Branching on symmetry in a 2-RDM bound: 10 electrons in 7 orbitals of the triplet [CH]=N[O]

The triplet CHNO (SMILES [CH]=N[O]). It lies in the xy plane. Bond lengths in Å: C–N, N–O 1.24. We keep 10 electrons in 7 localized ROHF/cc-pVDZ orbitals of the triplet, and freeze the other 12. Filled in the mean field: 1 = s(O), 2 = π(N–O), 3 = pz(O), 4 = πz(C–N). Half filled: 5 = π*(N–O), 6 = sp(C). Empty: 7 = πz*(C–N).

H = Σ h_pq E_pq + ½ Σ (pq|rs)(E_pq E_rs − δ_qr E_ps), where E_pq = a_p†a_q + b_p†b_q, and a and b annihilate up and down electrons. Our bounds are for this finite model, defined by these rounded integrals, with h_pq = h_qp, (pq|rs) = (qp|rs) = (rs|pq) and all others zero. Repulsion integrals under 10 were replaced by their mean field. All energies are in millihartree.
h11 = −5342, h22 = −4428, h33 = −4949, h44 = −3806, h55 = −4786, h66 = −3066, h77 = −3546, h12 = 71, h15 = 5, h16 = 25, h25 = 356, h26 = 255, h34 = −227, h37 = −308, h47 = 553, h56 = −82
(11|11) = 877, (11|22) = 383, (11|33) = 724, (11|44) = 267, (11|55) = 680, (11|66) = 212, (11|77) = 301, (22|22) = 592, (22|33) = 417, (22|44) = 457, (22|55) = 470, (22|66) = 336, (22|77) = 460, (33|33) = 749, (33|44) = 311, (33|55) = 636, (33|66) = 239, (33|77) = 342, (44|44) = 520, (44|55) = 337, (44|66) = 414, (44|77) = 508, (55|55) = 671, (55|66) = 259, (55|77) = 361, (66|66) = 580, (66|77) = 436, (77|77) = 527
(12|12) = 19, (13|13) = 120, (15|15) = 112, (17|17) = 12, (23|23) = 10, (24|24) = 23, (25|25) = 116, (26|26) = 39, (27|27) = 23, (34|34) = 11, (35|35) = 31, (37|37) = 44, (46|46) = 18, (47|47) = 150, (67|67) = 29
(11|16) = −35, (11|25) = −159, (11|26) = −47, (11|34) = 13, (11|37) = 127, (11|47) = −61, (11|56) = 24, (22|25) = 76, (22|26) = −68, (22|34) = 29, (22|47) = −127, (22|56) = −21, (33|12) = −11, (33|16) = −13, (33|25) = −127, (33|26) = −49, (33|34) = 23, (33|37) = 115, (33|47) = −72, (33|56) = 18, (44|16) = 14, (44|25) = 71, (44|37) = −47, (44|47) = −45, (55|16) = −12, (55|25) = −107, (55|26) = −56, (55|34) = 21, (55|37) = 82, (55|47) = −80, (55|56) = 13, (66|16) = 19, (66|25) = 43, (66|26) = 62, (66|34) = −22, (66|37) = −46, (66|47) = 80, (77|16) = 13, (77|25) = 62, (77|37) = −42, (77|47) = −33
(12|15) = −43, (13|17) = 37, (15|25) = −10, (23|35) = −13, (24|27) = −19, (24|57) = −10, (24|67) = 13, (25|37) = −50, (25|47) = −29, (25|56) = −24, (26|34) = −14, (26|37) = −12, (26|47) = 56, (27|57) = 10, (34|47) = −35, (37|47) = −10, (46|67) = 16, (47|56) = 14

We want a narrow window on the energy E of the lowest triplet. Does symmetry help more than further positivity conditions? The variational 2-RDM (two-electron reduced density matrix) lower bound, or bootstrap, is a semidefinite program. Its unknowns are the one- and two-body moments (expectation values), and it minimizes ⟨H⟩ under conditions that the true state meets. The moments that it finds, the minimizer, need not be those of any state. They can be taken real, and averaged over spin rotations and the changes of orbitals' signs that leave H unchanged. For an open shell, averaging over rotations makes the program smaller but the bound weaker. We start with the sum rules ⟨N⟩ = 10, ⟨E_pq N⟩ = 10⟨E_pq⟩ and ⟨S²⟩ = 2, and with ⟨O†O⟩ ≥ 0 for every O that removes two electrons (the P condition), adds two (Q) or moves one (G). Our plan from the start is to branch on a symmetry. In the first step we compare that with some cheap conditions, and then we set a target for the gap. At each later step we try further conditions, going on to larger ones, up to a limit, if none gains much. We shortlist them by their results, and from that list keep the cheapest that meets the target, or else the cheapest that gains at least nine tenths as much as the best.

For orbital 1, say, α1 = a1†a1, β1 = b1†b1, α1′ = 1 − α1, n1 = E11, m1 = 2 − n1, q1 = n1 − 1, S1 is its spin, and s1 and d1 project on single and double occupation. A configuration lists the number of electrons in each orbital. The upper bound comes from a trial state, here the lowest triplet eigenvector, at −25752.588. Its main configurations, with their weights rounded down, are 2222110 92.5%, 2220112 3.0%, 2112211 1.6%, 2121121 0.70%, 2221111 0.61%, 2211112 0.36%. Numbers are computed in floating point unless they are called proved. Proved bounds are rounded outwards. Unproved energies and gains can be off by 1 in their last digit, as we round them so that they add up. Working uses the printed numbers, an expectation value given without working uses the unrounded moments, and a 0 may be a small number rounded.

Step 1. P, Q and G give −25764.855, which leaves a gap of 12.267. We show a few of the moments, rounded, in units of 10⁻³. We mostly pick ones that differ a lot from the trial state's, or that a test below depends on.
moment | meaning | trial state | minimizer
d7 | πz*(C–N) doubly occupied | 37 | 56
m3 | holes in pz(O) | 28 | 88
q5 | excess electrons in π*(N–O) | 20 | 83
s5 | π*(N–O) singly occupied | 980 | 914
m3q5 | holes in pz(O) times excess electrons in π*(N–O) | 18 | 69
E43 | an electron from pz(O) to πz(C–N) | 20 | 52
E73 | an electron from pz(O) to πz*(C–N) | −58 | −87
Against the trial state, the minimizer changes the terms of H that move no electrons by +34.86. Among the others, it saves most on moving an electron from pz(O) to πz*(C–N) (−6.99), then an electron from pz(O) to πz(C–N) (−6.33), then two electrons from π(N–O) and πz(C–N) to sp(C) and πz*(C–N) (−5.70).

To find the numbered tests, we scan thousands of simple inequalities at the minimizer, and pick a few that it breaks, favouring short ones with a large estimated gain.

(1) X = α5 + β7 − β3′ − α7 takes integer values, so X(X − 1) ≥ 0.
⟨½X(X − 1)⟩ = ⟨β3′ + α7 − β3′α5 + β3′α7 − β3′β7 − α5α7 + α5β7 − α7β7⟩ = 44 + 72 − 41 + 10 − 29 − 57 + 45 − 56 = −12, which is impossible. The trial state gives 9.2.

Erdahl's T1 condition is ⟨O†O + OO†⟩ ≥ 0 for any sum O of products of three annihilators. The three-body terms cancel. T2 is like T1, but for products of a creator followed by two annihilators. T2′ extends T2 by letting each of its two squares add its own single annihilators, on any of the same orbitals, to O. Braces limit O to some orbitals. Three sets in braces give the orbitals for each of O's three factors.
A condition's cost is its number of Lagrange multipliers: one for an equation or inequality, and r(r + 1)/2 for each spin block with r rows, which makes 3724 for P, Q and G. Its least eigenvalue is that of its matrix at the current minimizer, in the moments' units, with a row for each distinct product of operators. Its gain is the rise in the bound when we add it and solve again.
To search for good orbitals for a type of condition, we estimate the gains of many choices, solve with up to three of the most promising, and list the best. Other candidates may just take the orbitals of a numbered test. In all we solve with 10 conditions, and list 5.
condition | cost | least eigenvalue | gain
T2′ on {5,6}†{4,7}{4,7} | 139 | −23 | 1.762
(1) for every choice of orbitals | 210 | – | 0.574
T1 on {3,4,6,7} | 220 | −18 | 1.760
T2 on {2,5,6,7}†{4,7}{3,4,7} | 606 | −31 | 3.298
T1 on {4,7}{2,4,5,7}{3,4,6,7} | 673 | −24 | 2.555

Now consider symmetry. Every term of H changes the number of electrons in {3,4,7} by an even amount, so an eigenstate can be taken to have a definite parity there, which is that of the number of singly occupied orbitals.
{3,4,7} is even in the trial state, which requires four inequalities. The minimizer does worst on −s3 + s4 + s7 ≥ 0, with ⟨−s3 + s4 + s7⟩ = −81 + 44 + 31 = −6, which shows that it mixes in the other parity.

We can ask that a few orbitals have a positive reduced density matrix, with only the electron numbers and spins that the other orbitals can complete. Its higher moments are new unknowns, shared with any other condition on those orbitals.
We can add the density matrix of such a set with both parities, or branch: solve once with only its even states and once with only its odd ones, and take the lower of the two bounds.
orbitals | both parities | even | odd | gain
{3,4,7} | −25764.043 | −25763.270 | −25732.871 | 1.585
As planned, we branch on {3,4,7}, which gains less than the best of the conditions above, even though we put a low cap on their cost. The density matrix with both parities already gives 0.812 of that gain. Adding all of T1 instead would gain 4.485 at a cost of 6958. The odd branch is already above the trial state, so only the even one needs more work, and its gap is 10.682. We set a target of 1. From now on, a density matrix keeps only the states that can occur in that branch.

Step 2. The unit is now 10⁻⁴.
moment | meaning | trial state | minimizer
m4n7 | holes in πz(C–N) times electrons in πz*(C–N) | 1441 | 1880
S4·S5 | spin correlation of πz(C–N) and π*(N–O) | 10 | 212
S5·S6 | spin correlation of π*(N–O) and sp(C) | 2397 | 1854
S5·S7 | spin correlation of π*(N–O) and πz*(C–N) | 17 | 236
E62E74 | electrons from π(N–O) to sp(C) and from πz(C–N) to πz*(C–N) | −1138 | −1626

(2) X = β5 + α7 − α3′ − α4′ takes integer values, so X(X − 1) ≥ 0.
⟨½X(X − 1)⟩ = ⟨α3′ + α4′ + α3′α4′ − α3′β5 − α3′α7 − α4′β5 − α4′α7 + β5α7⟩ = 251 + 507 + 12 − 225 − 242 − 362 − 500 + 413 = −146, which is impossible. The trial state gives 18.2.

(3) This tests the spins and occupations of πz(C–N), π*(N–O) and πz*(C–N) with the T2 operators u = a5†a4a7, v = b5†a4b7 and w = b5†b4a7, writing (u,v) for ⟨u†v + vu†⟩.
(u,u) = ⟨α4α5′α7 + α4′α5α7′⟩ = ⟨α7 + α4′α5 − α4′α7 − α5α7⟩ = 744 + 221 − 500 − 571 = −106, which is already impossible
(v,v) = ⟨α4β5′β7 + α4′β5β7′⟩ = ⟨β7 + α4′β5 − α4′β7 − β5β7⟩ = 744 + 362 − 440 − 571 = 95
(w,w) = ⟨β4β5′α7 + β4′β5α7′⟩ = ⟨α7 + β4′β5 − β4′α7 − β5α7⟩ = 744 + 221 − 440 − 413 = 112
(u,v) = ⟨a5†b7†b5a7⟩ = −158
(u,w) = ⟨a4†b5†b4a5⟩ = −141
(v,w) = ⟨−a4†b7†b4a7⟩ = −60
For O = 2u + v + w, (O,O) = 4(−106) + 95 + 112 + 4(−158) + 4(−141) + 2(−60) = −1533, which is impossible. The trial state gives 191.

(4) The spin of π*(N–O) can couple to πz(C–N) only while that holds one electron, and S4·S5 is −¾ in a singlet and ¼ in a triplet. So S4·S5 ≤ ¼ s4.
⟨¼ s4 − S4·S5⟩ = ¼(238) − 212 = −152.5, which is impossible. The trial state gives 37. Mixing in 152.5/189.5 ≈ 80% of the trial state would repair it, so alone it can close at most that much of the gap.

Doublet or quartet limits O to that spin. A density matrix has a row for each allowed state. Higher moments are chosen to make the least eigenvalue as large as possible, even where kept conditions share them.
We solve with 14 conditions, and list 11.
condition | cost | least eigenvalue | gain
(2) alone | 1 | – | 1.167
(4) alone | 1 | – | 0.495
T2 on {5}†{4}{7} | 4 | −256 | 1.175
(3) with any coefficients | 6 | −256 | 1.175
(4) for every choice of orbitals | 42 | – | 0.856
density matrices of {3,4,5}, {4,5,7} and {4,6,7} | 216 | −42 | 4.143
doublet T2 on {2,5,6}†{4,7}{3,4,7} | 300 | −318 | 3.911
quartet T2 on {3,4,6,7} | 300 | −41 | 0.254
quartet T2 on {3,4,6}†{2,4,6,7}{3,4,6,7} | 465 | −43 | 0.448
T1 on {4,7}{2,5,6}{3,4,6} | 587 | −202 | 2.759
T2 on {2,5,6,7}†{4,7}{3,4,7} | 606 | −318 | 3.911
We keep the density matrices of {3,4,5}, {4,5,7} and {4,6,7}, and the gap falls to 6.539.

Step 3.
moment | meaning | trial state | minimizer
n7 | electrons in πz*(C–N) | 1085 | 1376
s5 | π*(N–O) singly occupied | 9800 | 9615
S3·S6 | spin correlation of pz(O) and sp(C) | −37 | 91
E52E73 | electrons from π(N–O) to π*(N–O) and from pz(O) to πz*(C–N) | 1710 | 2047
E62E74 | electrons from π(N–O) to sp(C) and from πz(C–N) to πz*(C–N) | −1138 | −1564

We solve with 26 conditions, and list 12. From a long list like this one we also drop some at random, but never the best of all.
condition | cost | least eigenvalue | gain
doublet T2 on {3,4,7}†{6}{2,5,6} | 120 | −110 | 0.710
density matrices of {2,3,6}, {2,5,7} and {3,6,7} | 216 | −8.1 | 0.431
doublet T2 on {2,5,6}†{4,7}{3,4,7} | 300 | −98 | 0.878
quartet T2 on {1,2,5,6} | 300 | −0.47 | 0.009
density matrices of {2,3,6,7} and {3,4,6,7} | 443 | −15 | 2.290
T1 on {4,6,7}{4,6,7}{2,3,5,6,7} | 685 | −79 | 0.724
T1 on {2,3,4,6,7} | 875 | −80 | 0.739
T2 on {3,4,7}†{2,6}{3,4,6,7} | 1266 | −106 | 1.159
T1 on {2,6}{3,4,5,7}{2,3,4,5,6,7} | 1312 | −88 | 1.028
T1 on {2,4,6}{3,4,7}{2,3,5,6,7} | 1602 | −88 | 1.277
T2′ on {2,3,4,7}†{2,4,6}{2,6,7} | 2511 | −59 | 0.861
T1 on {2,3,4,5,6,7} | 2695 | −103 | 1.637
We keep the density matrices of {2,3,6,7} and {3,4,6,7}, and the gap falls to 4.249.

Step 4.
moment | meaning | trial state | minimizer
n7 | electrons in πz*(C–N) | 1085 | 1300
m4q6 | holes in πz(C–N) times excess electrons in sp(C) | 74 | 40
S2·S6 | spin correlation of π(N–O) and sp(C) | 48 | 7
E52 | an electron from π(N–O) to π*(N–O) | −408 | −563
E62E74 | electrons from π(N–O) to sp(C) and from πz(C–N) to πz*(C–N) | −1138 | −1442
Against the trial state, the minimizer changes the terms of H that move no electrons by +10.79. Among the others, it saves most on moving two electrons from π(N–O) and πz(C–N) to sp(C) and πz*(C–N) (−3.40), then an electron from π(N–O) to π*(N–O) (−2.24), then two electrons from π(N–O) and pz(O) to π*(N–O) and πz*(C–N) (−1.33).

(5) This tests the amplitude for moving two electrons from π(N–O) and πz(C–N) to sp(C) and πz*(C–N) with the T2 operators u = b4†a6b6, v = b7†a2b6 and w = b7†b2a6.
(u,u) = ⟨β4′α6β6 + β4α6′β6′⟩ = ⟨1 − β4′ − α6 − β6 + β4′α6 + β4′β6 + α6β6⟩ = 10000 − 455 − 5035 − 5035 + 224 + 251 + 75 = 25
(v,v) = ⟨α2β6β7′ + α2′β6′β7⟩ = ⟨β6 − α2′β6 + α2′β7 − β6β7⟩ = 5035 − 101 + 108 − 336 = 4706
(w,w) = ⟨β2α6β7′ + β2′α6′β7⟩ = ⟨α6 − β2′α6 + β2′β7 − α6β7⟩ = 5035 − 101 + 100 − 339 = 4695
(u,v) = ⟨−a6†b7†b4a2⟩ = 366
(u,w) = ⟨b6†b7†b4b2⟩ = −355
(v,w) = ⟨−a2†b6†b2a6⟩ = 5
For O = 13u − v + w, (O,O) = 169(25) + 4706 + 4695 − 26(366) + 26(−355) − 2(5) = −5130, which is impossible. The trial state gives 1083. So alone it can close at most 5130/6213 ≈ 83% of the gap.

We solve with 10 conditions, and list 6.
condition | cost | least eigenvalue | gain
(5) alone | 1 | – | 0.238
density matrices of {2,4,5}, {2,5,7}, {4,5,6} and {5,6,7} | 288 | −8.2 | 0.350
quartet T2 on {2,3,4,6,7}†{2,5,6,7}{4,5,6,7} | 1275 | −27 | 0.246
T2 on {2,4,6,7} | 2380 | −55 | 0.492
T1 on {2,3,4,5,6,7} | 2695 | −138 | 1.334
quartet T2 on {2,3,4,5,6,7} | 4095 | −34 | 0.517
We keep T1 on {2,3,4,5,6,7}, and the gap falls to 2.915.

Step 5.
moment | meaning | trial state | minimizer
m3 | holes in pz(O) | 282 | 356
n7 | electrons in πz*(C–N) | 1085 | 1225
S2·S5 | spin correlation of π(N–O) and π*(N–O) | 25 | −5
E52 | an electron from π(N–O) to π*(N–O) | −408 | −489
E62E74 | electrons from π(N–O) to sp(C) and from πz(C–N) to πz*(C–N) | −1138 | −1323

We solve with 12 conditions, and list 9.
condition | cost | least eigenvalue | gain
density matrices of {1,2,3}, {1,2,4}, {1,2,5} and {1,2,6} | 298 | −0.03 | 0.005
doublet T2 on {2,4,5,6,7}†{3,7}{2,3,4,5,7} | 3240 | −57 | 0.425
quartet T2 on {2,3,4,5,6,7} | 4095 | −13 | 0.057
T2′ on {2,3,4,5,7}†{4,5,7}{4,5,6,7} | 4293 | −44 | 0.625
all of T1 | 6958 | −0.90 | 0.021
doublet T2 on {2,4,5,6,7}†{2,3,7}{2,4,5,6,7} | 8515 | −67 | 0.788
T2′ on {2,4,5,6,7} | 10455 | −50 | 0.802
quartet T2 | 10878 | −13 | 0.075
T2 on {2,3,4,5,6,7} | 27531 | −77 | 1.801
The last addition has cut the gain of quartet T2 on {2,3,4,5,6,7} from 0.517 to 0.057. We keep T2 on {2,3,4,5,6,7}, and the gap falls to 1.114.

Step 6.
moment | meaning | trial state | minimizer
n7 | electrons in πz*(C–N) | 1085 | 1151
s5 | π*(N–O) singly occupied | 9800 | 9750
S2·S5 | spin correlation of π(N–O) and π*(N–O) | 25 | 10
E52 | an electron from π(N–O) to π*(N–O) | −408 | −449
E62E74 | electrons from π(N–O) to sp(C) and from πz(C–N) to πz*(C–N) | −1138 | −1206

We solve with 9 conditions, and list 6.
condition | cost | least eigenvalue | gain
density matrix of {1,2,5,6} | 197 | −0.85 | 0.147
quartet T2 on {1,2,3,5,6,7} | 4095 | −0.53 | 0.009
all of T1 | 6958 | −0.55 | 0.004
quartet T2 on {1,2,3,4,5,7}†{1,3,4,5,6,7}{2,3,4,5,6,7} | 8001 | −0.58 | 0.009
T2′ on {2,4,5,6,7} | 10455 | 0.17 | 0.000
T2′ on {1,2,3,4,5,6,7}†{2,4,5,7}{2,3,4,5,6,7} | 33292 | −25 | 0.541
We keep the density matrix of {1,2,5,6}, and the gap falls to 0.967.

That meets the target. Without branching, the same additions and the density matrix of {3,4,7} with both parities would leave 1.908. For comparison, the even branch would leave 6.403 with all of T1 at a cost of 6958, or 0.603 with all of T2′ at a cost of 74781.

For the member of the multiplet with Sz = S, which S₊ annihilates, instead of the average over rotations, P, Q and G alone would cost 10675 and leave an energy gap of 3.720.

For the conditions that we kept, the Lagrange multipliers write H as a constant plus terms with nonnegative expectation values (a sum-of-squares certificate, too long to print). Rounding them and the trial state, checking in exact arithmetic and rounding the result outwards proves that the odd branch is at least −25732.872, and that −25753.556 ≤ E ≤ −25752.588.
Evaluating the certificate in the trial state shows where the remaining gap is, rounded so as to add up: 0.078 in Q, 0.309 in G, 0.121 in the density matrices of {2,3,6,7} and {3,4,6,7}, 0.066 in T1 on {2,3,4,5,6,7}, 0.383 in T2 on {2,3,4,5,6,7} and 0.010 in the density matrix of {1,2,5,6}. The other conditions have under 0.001 each.